Weighted clusters for the spin-1/2 ring-exchange model on a partly triangle-decorated ruby lattice, J = (1, 0.5, 0.8), K = 0.3

Spins 1/2 sit on the infinite ruby lattice with an extra site joined to both ends of each bond of one kind. Its 2D cell has twelve sites (A1 to A6, B1 to B6), and A6(0,1) is A6 shifted by (0,1) cells. Each cell's 24 bonds form three symmetry classes:
class 1, J₁ = 1: A1–A2, A1–A3, A2–A3, A4–A5, A4–A6, A5–A6 (original bonds, making triangles)
class 2, J₂ = 0.5: A1–A5, A1–A6(0,1), A2–A4, A2–A6(1,0), A3–A4(0,1), A3–A5(1,0) (original bonds, making hexagons)
class 3, J₃ = 0.8: A1–B1, A1–B4(0,1), A2–B3, A2–B5(1,0), A3–B2, A3–B6, A4–B3, A4–B6(0,−1), A5–B1, A5–B2(−1,0), A6–B4, A6–B5 (making dodecagons)
H = Σ J Sᵢ·Sⱼ + K Σ R counts each bond once, with K = 0.3 and ħ = 1. Each cell has a term R on the rings A1–A2–A4–A5, A1–A3–A4(0,1)–A6(0,1) and A2–A3–A5(1,0)–A6(1,0). It is the cyclic permutation of the four spins plus its inverse. Bound the ground-state energy per site, e.

Bounds are rounded outwards (lower ones down, upper ones up). Unless stated otherwise, gaps and percentages come from the printed numbers.

Let c₁, c₂, c₃ be the means of ⟨S·S⟩ over each class and r that of ⟨R⟩ over the rings. Then e = 0.5 c₁ + 0.25 c₂ + 0.8 c₃ + 0.075 r. One bond has S·S = −3/4, 1/4 at total spin 0, 1, with levels −0.75, 0.25 in class 1; −0.375, 0.125 in class 2; −0.6, 0.2 in class 3. R lies between −2 and 2. Term by term, e ≥ −(1/2) × 0.75 − (1/2) × 0.375 − (5/4) × 0.6 = −1.3125.

Any state bounds e from above. These repeat a unit along the given cell vectors, perhaps with commuting or disjoint gates on top, so that interval arithmetic can evaluate them on the infinite lattice.
optimized unit | repeated by | e ≤
twelve unentangled spins | (1,0) (0,1) | −0.2325
two 12-site clusters | (1,0) (1,−2) | −0.3548
one 12-site cluster joined by three 4-site gates | (1,0) (0,1) | −0.3702

For Anderson's cluster bound, spread one cell's total couplings, 6 for c₁, 3 for c₂, 9.6 for c₃ and 0.9 for r, over the matching terms in a cluster, to make an operator W. Averaged over its symmetry copies, ⟨W⟩ = 12e in the ground state, so e ≥ λ/12 for its lowest eigenvalue λ. The weights can be tuned, and other terms added with weights that cancel over equivalent places, since neither changes that average. These are six of 48 clusters tried with tuned weights, each the best trade-off of bound and simplicity in its size range, except V, picked as a weaker contrast:
I, a class-3 bond with four of its five neighbours and one further site: A1, B1, A5, A2, A3, B4(0,1), A4
II, A1 with its six neighbours and two further sites: A1, A5, A6(0,1), B1, B4(0,1), A2, A3, A4, A4(0,1)
III, A1 with its six neighbours and four further sites: A1, A5, A6(0,1), B1, B4(0,1), A2, A3, A4, A4(0,1), B3, B6
IV, a class-1 bond with its nine neighbours and two further sites: A1, A2, A3, A4, A5, B1, B3, B4(0,1), B5(1,0), A6(1,0), A6(0,1), A4(0,1), A5(1,0)
V, A1 with its six neighbours and six further sites: A1, A5, A6(0,1), B1, B4(0,1), A2, A3, A4, A4(0,1), B3, B6, A3(−1,0), A2(−1,1)
VI, a square with its twelve neighbours: A1, A2, A4, A5, B1, B3, A3, A6, B2(−1,0), B4(0,1), B5(1,0), B6(0,−1), A3(−1,0), A3(0,−1), A6(1,0), A6(0,1)

The table has certified lower bounds on e, with the number of free weights in brackets. The gap is from a row's best bound to the best trial state's energy, relative to 0.3890, that state's depth below the infinite-temperature energy 0.01875.
cluster | sites | bonds by class | equal weights | tuned weights | added pair terms | added four-site terms | gap | seconds
I | 7 | 4+2+3 | −0.6370 | −0.5089 (6) | −0.4810 (11) | −0.4738 (29) | 27% | 0.2
II | 9 | 5+4+4 | −0.5850 | −0.4432 (4) | −0.4407 (7) | −0.4343 (19) | 16% | 0.4
III | 11 | 5+4+8 | −0.4925 | −0.4384 (6) | −0.4366 (12) | −0.4250 (70) | 14% | 4
IV | 13 | 6+6+8 | −0.5370 | −0.4277 (9) | −0.4244 (25) | not run | 14% | 3
V | 13 | 5+6+8 | −0.5089 | −0.4384 (7) | −0.4365 (19) | not run | 17% | 4
VI | 16 | 6+6+12 | −0.5361 | −0.4339 (4) | −0.4289 (9) | not run | 15% | 30
On IV, tuned weights close 66% of the gap from −0.5370 and added pair terms 2.0%. The 13 sites of IV beat the 16 of VI by 0.0045.

Number the sites of IV from 1 to 13. Each row's terms share its weight evenly.
for | terms | equal weight | mean in a ground state of that W | tuned weight
c₁ | 1–2 | 1 | −0.258 | 2.4
c₁ | 1–3, 2–3 | 2 | −0.105 | 3.5
c₁ | 4–5 | 1 | −0.432 | 0
c₁ | 10–13, 11–12 | 2 | −0.377 | 0.1
c₂ | 1–5, 2–4 | 1 | 0.182 | 1
c₂ | 1–11, 2–10 | 1 | 0.090 | 2.3
c₂ | 3–12, 3–13 | 1 | −0.349 | −0.3
c₃ | 1–6, 2–7 | 2.4 | −0.401 | 3.3
c₃ | 1–8, 2–9 | 2.4 | −0.297 | 3.5
c₃ | 4–7, 5–6 | 2.4 | −0.469 | 1.4
c₃ | 8–11, 9–10 | 2.4 | −0.491 | 1.4
r | 1–2–4–5 | 0.3 | −0.249 | 0.5
r | 1–3–12–11, 2–3–13–10 | 0.6 | −1.103 | 0.4
Equal weights let c₁ be −0.432 on 4–5 but −0.105 on the equivalent 1–3. Tuning gives these two terms the weights 0 and 1.8, and both means become −0.212 in a mixture of the tuned W's lowest states. For total Sᶻ = 1/2, 3/2, 5/2, 7/2, 9/2, W's lowest levels are −5.1335, −5.1327, −5.1034, −5.0125, −4.3352, and no other sector goes below the least of them. With these rounded weights, interval Cholesky factorization proves W ≥ −5.1335, so e ≥ −0.4278. The table's −0.4277 comes from a separate certificate, with the weights tuned to seven decimals.

That optimum still tells apart operators that the lattice makes equivalent. Added terms equalize the sets (a), (b) and (c) in turn, each the best of up to four tried, using six of the 16 further free weights.
set | added terms | mean just before its turn | weight
(a) | S·S on 1–4, 2–5 | −0.093 | 0.42
(a) | S·S on 1–12, 2–13 | −0.069 | 0.08
(a) | S·S on 3–10, 3–11 | −0.168 | −0.5
(b) | S·S on 1–9, 2–8 | 0.075 | 0.23
(b) | S·S on 3–6, 3–7 | −0.012 | −0.23
(c) | S·S on 1–7, 2–6 | 0.103 | 0.28
(c) | S·S on 3–8, 3–9 | 0.078 | −0.46
(c) | S·S on 4–6, 5–7 | 0.104 | 0.05
(c) | S·S on 8–12, 9–13 | 0.118 | 0.13
The 13 earlier weights are now 2.71, 3.09, 0.06, 0.14, 1.63, 1.95, −0.58, 3.28, 3.49, 1.34, 1.49, 0.38, 0.52. With this rounding, W ≥ −5.0996, so e ≥ −0.4250, a gain of 0.0028. With unrounded weights, the three steps bring 35.5%, 44.2% and 20.3% of the gain. The table's −0.4244 comes from a separate certificate, with all 25 free weights tuned to seven decimals.

The best lower bound is the table's entry for IV with added pair terms, whose certificate isn't printed. So −0.4244 ≤ e ≤ −0.3702, which is 0.1377 to 0.1919 below the unentangled state's −0.2325. Diagonalizing 12 sites with periods (1,0) (0,1) gives an uncertified −0.4061.
uncertified mean | optimum of cluster IV | best trial state | difference × coefficient in e
c₁ | −0.2102 | −0.1920 | 0.0091
c₂ | −0.0030 | 0.0510 | 0.0135
c₃ | −0.3220 | −0.3237 | −0.0014
r | −0.8113 | −0.3735 | 0.0328
The last column adds up to 0.0540, which differs from cluster IV's gap of 0.0542 owing to rounding.

Retuning cluster IV, without added terms, at other values of K gives these bounds, beside its uncertified means:
K | e ≥ | c₁ | c₂ | c₃ | r
−0.3 | −0.4498 | −0.19 | 0.09 | −0.38 | 0.97
−0.1 | −0.4071 | −0.19 | 0.13 | −0.41 | 0.69
0.1 | −0.3947 | −0.20 | 0.08 | −0.38 | −0.40
0.5 | −0.4729 | −0.21 | −0.06 | −0.28 | −1.01
0.7 | −0.5271 | −0.20 | −0.11 | −0.25 | −1.14
1.1 | −0.6456 | −0.19 | −0.15 | −0.22 | −1.22
Used as a trial state at another K, the original ground state has energy e + (0.25 r)(K − 0.3), which can't be below that row's bound. Since e ≤ −0.3702, K = 1.1 gives r ≥ (−0.6456 + 0.3702)/0.2 ≥ −1.377 and K = −0.1 gives r ≤ (−0.4071 + 0.3702)/(−0.1) ≤ 0.369.